Casimir bounds for Mn₇ as a pair of butterflies sharing a wing tip

Sites 1, 2, 3, 5, 6, 7 are Mn²⁺ (s = 5/2); site 4 is Mn³⁺ (s = 2). H = Σ J Sᵢ·Sⱼ over 10 bonds (model values, cm⁻¹):
J = 6 on 1–2, 1–4, 2–4, 4–5, 4–6, 5–6
J = 4 on 1–3, 2–3, 5–7, 6–7
Bound E₀, the lowest of its 233,280 energies, by splitting H into solvable pieces.

Bounds are rounded outwards (lower ones down, upper ones up). Gaps, the slack and its shares come from the printed numbers.

If H is a sum of pieces, E₀ is at least the sum of their lowest eigenvalues. S(A) sums the spins on the sites A, so S(A)² = Σ s(s+1) + 2Σ Sᵢ·Sⱼ. Two such spins of sizes a and b, coupled to c (written a ⊗ b → c), have S(A)·S(B) = [c(c+1) − a(a+1) − b(b+1)]/2. Images are under the 8 symmetries generated by (5 6), (1 2) and (1 5)(2 6)(3 7).

Minimizing each bond, E₀ ≥ −2×6×(5/2)×(5/2 + 1) − 4×4×(5/2)×(5/2 + 1) − 4×6×2×(5/2 + 1) = −413. That would need S₄·S(1,2,5,6) = −4×7 = −28, below its minimum −22.

A star is a site with some of its neighbours. A linear program shares the couplings among stars:
  3 S₄·S(1,2,5,6) ≥ −3×2×(10 + 1) = −66
  3 S₁·S(2,3,4) ≥ −3×(5/2)×(7 + 1) = −60; likewise S₂·S(1,3,4), S₅·S(4,6,7) and S₆·S(4,5,7)
  S₃·S(1,2) ≥ −(5/2)×(5 + 1) = −15; likewise S₇·S(5,6)
Pairs in several pieces get their full J: 2×3 = 6 on 1–2, 1–4; 3 + 1 = 4 on 1–3 (and pairs equivalent by symmetry). So E₀ ≥ −66 − 4×60 − 2×15 = −336. No weights do better: ⟨Sᵢ·Sⱼ⟩ = −7 on 1–2, 5–6; −7.5 on 1–3, 2–3, 5–7, 6–7; −5.5 on 1–4, 2–4, 4–5, 4–6 obeys all such inequalities at this energy. But it makes S(1,2,3)² = 26.25 + 2×(−7 − 2×7.5) = −17.75, below its minimum 0.75.

Adding triangles:
  4 S₄·S(1,2,5,6) ≥ −4×2×(10 + 1) = −88
  2 S(1,2,3)² ≥ 2×(1/2)×(3/2) = 1.5; likewise S(5,6,7)²
  S(1,2,4)² ≥ 0; likewise S(4,5,6)²
Pairs in several pieces get their full J: 4 + 2 = 6 on 1–2, 1–4 (and pairs equivalent by symmetry). Subtract the squares' s(s+1) terms, 2×6 + 16×8.75 = 152. So E₀ ≥ −88 + 2×1.5 − 152 = −237. Bicliques such as S(1,2)·S(3,4) gain nothing.

S(A)², S(B)² and S(A)·S(B) commute, so mixed pieces are solvable too, bonded or not:
  (1/2) S(1,2)·S(3,4,7) + (1/2) S(1,2)² is least at 4 ⊗ 7 → 3: (1/2)×(−32) + (1/2)×20 = −6 [2 images]
  −(1/2) S(1,2)·S(5,6,7) + (1/20) S(1,2)² + (27/40) S(5,6,7)² is least at 5 ⊗ 3/2 → 13/2: −(1/2)×(15/2) + (1/20)×30 + (27/40)×(15/4) = 9/32 [2 images]
  (39/10) S₄·S(1,2,5,6) + (1/2) S(1,2,5,6)² is least at 2 ⊗ 7 → 5: (39/10)×(−16) + (1/2)×56 = −172/5
  (8/5) S(1,2)·S(3,4) + (11/10) S(1,2)² is least at 4 ⊗ 9/2 → 1/2: (8/5)×(−22) + (11/10)×20 = −66/5 [2 images]
  (11/20) S₃·S(1,2) + (7/40) S(1,2)² is least at 5/2 ⊗ 3 → 1/2: (11/20)×(−10) + (7/40)×12 = −17/5 [2 images]
Pairs in several pieces get their full J: 11/5 + 27/20 + 2×1 + 7/20 + 1/10 = 6 on 1–2; 8/5 + 27/20 + 11/20 + 1/2 = 4 on 1–3; 39/10 + 8/5 + 1/2 = 6 on 1–4; 1 − 2×1/2 = 0 on 1–5; 1/2 − 1/2 = 0 on 1–7 (and pairs equivalent by symmetry). Subtract the squares' s(s+1) terms, (267/20)×(35/4) = 1869/16. So E₀ ≥ −2×6 + 2×9/32 − 172/5 − 2×66/5 − 2×17/5 − 1869/16 = −3917/20.

Any state's mean energy bounds E₀ from above. A collinear state with 3, 4, 7 down frustrates 1–2, 5–6 and gives −4×30 − 4×25 + 2×37.5 = −145. In a coupled state Sᵢ acts as gᵢS(A) (projection theorem), with g = 1 at first. Joining A to B adds the energy K times the product S(A)·S(B), where K = Σ J gᵢgⱼ over the bonds between them:
  Align S(3,4,7) to 7: g = 2/7 for s = 2 and 5/14 for s = 5/2.
  S₁ with S₂, 5/2 ⊗ 5/2 → 4: product (20 − 8.75 − 8.75)/2 = 1.25, K = 6, energy 7.5; g scales by 1/2 and 1/2.
  S₅ with S₆, 5/2 ⊗ 5/2 → 3: product (12 − 8.75 − 8.75)/2 = −2.75, K = 6, energy −16.5; g scales by 1/2 and 1/2.
  S(1,2) with S(5,6), 4 ⊗ 3 → 7: product (56 − 20 − 12)/2 = 12, K = 0, energy 0; g scales by (20 + 12)/56 = 4/7 and 3/7.
  S(1,2,5,6) with S(3,4,7), 7 ⊗ 7 → 0: product (0 − 56 − 56)/2 = −56, K = 2×4×(2/7)×(5/14) + 2×6×(2/7)×(2/7) + 2×6×(3/14)×(2/7) + 2×4×(3/14)×(5/14) = 22/7, energy −176.
So E₀ ≤ 7.5 − 16.5 − 176 = −185, with S = 0.

method | certified E₀ | relative gap to −189.89
10 bonds | ≥ −413.00 | 117%
+ 29 stars | ≥ −336.00 | 77%
+ 4 triangles | ≥ −237.00 | 25%
+ 2 bicliques | ≥ −237.00 | 25%
9 pieces as above | ≥ −195.85 | 3.1%
best mixed pieces found (<0.1 s) | ≥ −195.65 | 3.0%
SDP, ⟨O†O⟩ ≥ 0 for O linear in the spins (7 moments, <0.1 s) | ≥ −222.30 | 17%
SDP, O quadratic (61 moments, <0.1 s) | ≥ −192.03 | 1.1%
collinear | ≤ −145.00 | 24%
coupled | ≤ −185.00 | 2.6%
matrix-product state (12 multiplets kept, S = 0, 0.7 s) | ≤ −189.89 | 0

Uncertified ⟨Sᵢ·Sⱼ⟩, averaged over images, in the matrix-product state (coupled state in brackets): −0.75 (−0.75) on 1–2, −5.44 (−5.00) on 1–3, −3.91 (−4.00) on 1–4. The last split's slack, −189.89 + 195.85 = 5.96, divides among its pieces by how far their means in that state (from unrounded correlations) exceed their minima:
piece | mean | minimum | share with images
−0.5 S(1,2)·S(5,6,7) + 0.05 S(1,2)² + 0.675 S(5,6,7)² | 1.48 | 9/32 | 40%
1.6 S(1,2)·S(3,4) + 1.1 S(1,2)² | −12.32 | −13.2 | 30%
0.5 S(1,2)·S(3,4,7) + 0.5 S(1,2)² | −5.41 | −6 | 20%
0.55 S₃·S(1,2) + 0.175 S(1,2)² | −3.18 | −3.4 | 7%
3.9 S₄·S(1,2,5,6) + 0.5 S(1,2,5,6)² | −34.23 | −34.4 | 3%